Bound states of a waveguide junction with three leads

· · ↑ ·
A B C D
↓ · ↓ ·

The lettered columns are 1, 2, 2 and 1 wide, and the row is 1 high. Each arrow continues its row or column to infinity. With hard walls, bound the eigenvalues λₙ of −∇² below the continuum.

Bounds are rounded outwards (lower ones down, upper ones up). Gaps and binding energies come from the printed numbers.

The leads are 1 and 2 wide, so the continuum's edge is π²/4 = 2.467401. Cutting off the leads and separating these pieces, with Neumann conditions on all sides that aren't entirely wall, can only lower any level that lies below the edge:

piece | size | hard on | levels/π²
AB | 3×1 | left, top | too high: (1/6)² + (1/2)² = 5/18
CD | 3×1 | right | (1/6)² + 0 = 1/36; too high: (1/2)² + 0 = 1/4

With one value below 1/4, at most one level lies there. Hard walls around ABCD give 37/36, too high to show binding.

Cut each lead off. A hard wall at the cut raises the levels. A Robin wall with the coefficient κ = √(t − ε), where t is that lead's threshold, can only lower any level that lies below the energy ε. With ε at the edge, finite elements (Lehmann–Goerisch from below, Ritz from above) bracket the count:

lead kept, in widths | Robin levels ≥ | hard levels ≤ | count | time
0 | 1.633, 6.179 | 10.15 | 0 to 1 | 0.2 s
1/2 | 2.185, 3.544 | 3.041 | 0 to 1 | 0.3 s
3/2 | 2.309, 2.667 | 2.409, 3.267 | 1 | 0.4 s

Putting ε at the level gives the lower bound below, and trial tails that decay at the rate κ give the upper one. Binding is the edge minus the upper bound.

n | widest lead's κ | lower | upper | binding/edge | gap/binding
1 | 0.3512 | 2.34391 | 2.34398 | 5.00% | 0.057%

So exactly one level lies below the edge. The maps give the trial probabilities in percent (uncertified).

n = 1, with 71% in the leads:
<1 <1 29 <1